Band minimum with Rashba spin–orbit coupling, in a rectangular lattice with plane group p2mg

A spin-½ particle in the infinite plane has H = p² + p₁σy − p₂σx + V, where p₁ and p₂ are the components of −i∇ along ∇x and across it (on the side of ∇y), and

V = 0.4 C₁ − 0.4 C₂
C₁ = cos y
C₂ = sin x sin y

The coordinates are the phases bᵢ·r of the cell's reciprocal basis, so ∇² = ∂x² + 2∂y², with energies in units of ħ²b₁²/2m. Reciprocal vectors G = (h, j) have integer entries, and |G|² = h² + 2j². Bound its least energy E₁ over all Bloch vectors.

Bounds are rounded outwards (lower ones down, upper ones up), and squared distances are rounded up. Percentages come from the printed numbers.

Term by term V ≥ −(0.4×1 + 0.4×1) = −0.8, and subdividing the cell proves V ≥ v = −0.566. First bound E₀, the least energy of p² + V, whose eigenfunction is positive and so fully symmetric.

function | t = p² | mean square
f₁ = 1 | 0 | 1
f₂ = cos y | 2 | 1/2
f₃ = sin x sin y | 3 | 1/4
f₄ = cos 2y | 8 | 1/2
f₅ = sin x sin 2y | 9 | 1/4

C₁f₁ = f₂
C₂f₁ = f₃
Vf₁ = 0.4 f₂ − 0.4 f₃
C₁f₂ = (1/2) f₁ + (1/2) f₄
C₂f₂ = (1/2) f₅
Vf₂ = 0.2 f₁ + 0.2 f₄ − 0.2 f₅

Orthogonal to f₁ and f₂, p² + V ≥ t + v ≥ 3 − 0.566 = 2.434. So E = −0.056 is a lower bound if the Schur complement of p² + V − E on f₁ and f₂ is nonnegative. Each other function lowers that by at most the product of its couplings over t + v − E, which leaves [[a, b], [b, c]], with
a = 0.056 − 0.04/2.49 ≥ 0.0399
c = 1.028 − 0.02/7.49 − 0.01/8.49 ≥ 1.0241
b = 0.2
As a > 0 and ac ≥ b², E₀ ≥ −0.056. From above, f₁ + u f₂ has energy (0.4 u + u²)/(1 + 0.5 u²), and u = −0.2 gives E₀ ≤ −0.039. More functions give −0.0523 ≤ E₀ ≤ −0.0522.

Without V the least energy is min [p² − |p|] = −0.25, so E₁ ≥ −0.816. Multiplying the minimizing spinor plane wave by that eigenfunction gives E₁ ≤ E₀ − 0.25 ≤ −0.302. Completing squares, H = (p₁ + 0.5σy)² + (p₂ − 0.5σx)² − 0.5 + V. A gauge field, even a matrix one, can't bring the kinetic energy below that of the spinor's modulus, so this diamagnetic inequality gives E₁ ≥ E₀ − 0.5 ≥ −0.553. Or give a share s of p² to the spin terms and the rest to V, and add the two parts' least energies. These rows include the best of s = 0.1, 0.2, …, 0.9:

s | spin part ≥ | lattice part ≥ | E₁ ≥
0.5 | −0.500 | −0.100 | −0.600
0.7 | −0.358 | −0.150 | −0.508
0.9 | −0.278 | −0.275 | −0.553

V's symmetries, with the spin turned to match, and time reversal leave 1/4 of the zone, a quadrilateral with corners Γ = (0, 0), X = (1/2, 0), Y = (0, 1/2) and S = (1/2, 1/2). Keep 86 spinor waves, and use H ≥ p² − |p| − 0.566 on the rest, with |p| ≥ |G| − max |k|, in a Schur complement at energy 0.8, to get a lower matrix. Cut the domain into cells, and let μ be the lower matrix's least eigenvalue at k, which is at most the lowest band there. For any point c, μ − |k − c|² is concave in k, so its least value at the corners bounds the whole cell. With rounded entries, eight triangles give E₁ ≥ −0.361:

corners | μ there | c | squared distance to c | least difference
Γ, Y, (1/4, 1/4) | −0.100, −0.269, −0.316 | (0.14, 0.33) | 0.238, 0.078, 0.025 | −0.347
Γ, (1/4, 0), (1/4, 1/4) | −0.100, −0.271, −0.316 | (0.25, 0.17) | 0.121, 0.058, 0.013 | −0.329
(1/4, 0), (3/8, 1/8), (1/4, 1/4) | −0.271, −0.318, −0.316 | (0.29, 0.17) | 0.060, 0.012, 0.015 | −0.331
(1/4, 0), X, (3/8, 1/8) | −0.271, −0.324, −0.318 | (0.45, 0.05) | 0.045, 0.008, 0.017 | −0.335
(1/4, 1/4), Y, S | −0.316, −0.269, −0.274 | (0.26, 0.39) | 0.040, 0.092, 0.082 | −0.361
(1/4, 1/4), (3/8, 1/8), (1/2, 1/4) | −0.316, −0.318, −0.316 | (0.38, 0.21) | 0.021, 0.015, 0.018 | −0.337
(1/4, 1/4), (1/2, 1/4), S | −0.316, −0.316, −0.274 | (0.38, 0.33) | 0.030, 0.028, 0.073 | −0.347
(3/8, 1/8), X, (1/2, 1/4) | −0.318, −0.324, −0.316 | (0.5, 0.12) | 0.016, 0.029, 0.034 | −0.353

Ritz's value at (13/32, 7/32), found by the bisection below, gives E₁ ≤ −0.324874. The slack is the distance to the best upper bound, as a share of E₀ − E₁ ≈ 0.273. Now bisect the worst cell repeatedly, each half keeping its parent's bound if that is better. Here the corner values and distances aren't rounded.

method | E₁ ≥ | slack | time
diamagnetic | −0.553 | 84% | –
sharing, s = 0.7 | −0.508 | 67% | –
two triangles | −0.426 | 37% | 16 ms
eight triangles | −0.357 | 12% | 92 ms
30 triangles | −0.3291 | 1.5% | 0.4 s
120 triangles | −0.324966 | 0.034% | 1.5 s

So −0.324966 ≤ E₁ ≤ −0.324874. At Γ the band is at least −0.100, so the minimum isn't there. The spin terms gain between 1.09 and 1.10 times what they do without V. At other couplings:

spin–orbit terms times | E₀ − E₁ | without V | a near-best k
0.5 | [0.067, 0.068] | 0.063 | (0.25, 0)
1 | [0.272, 0.273] | 0.250 | (0.41, 0.22)
1.5 | [0.657, 0.659] | 0.563 | (0.43, 0.50)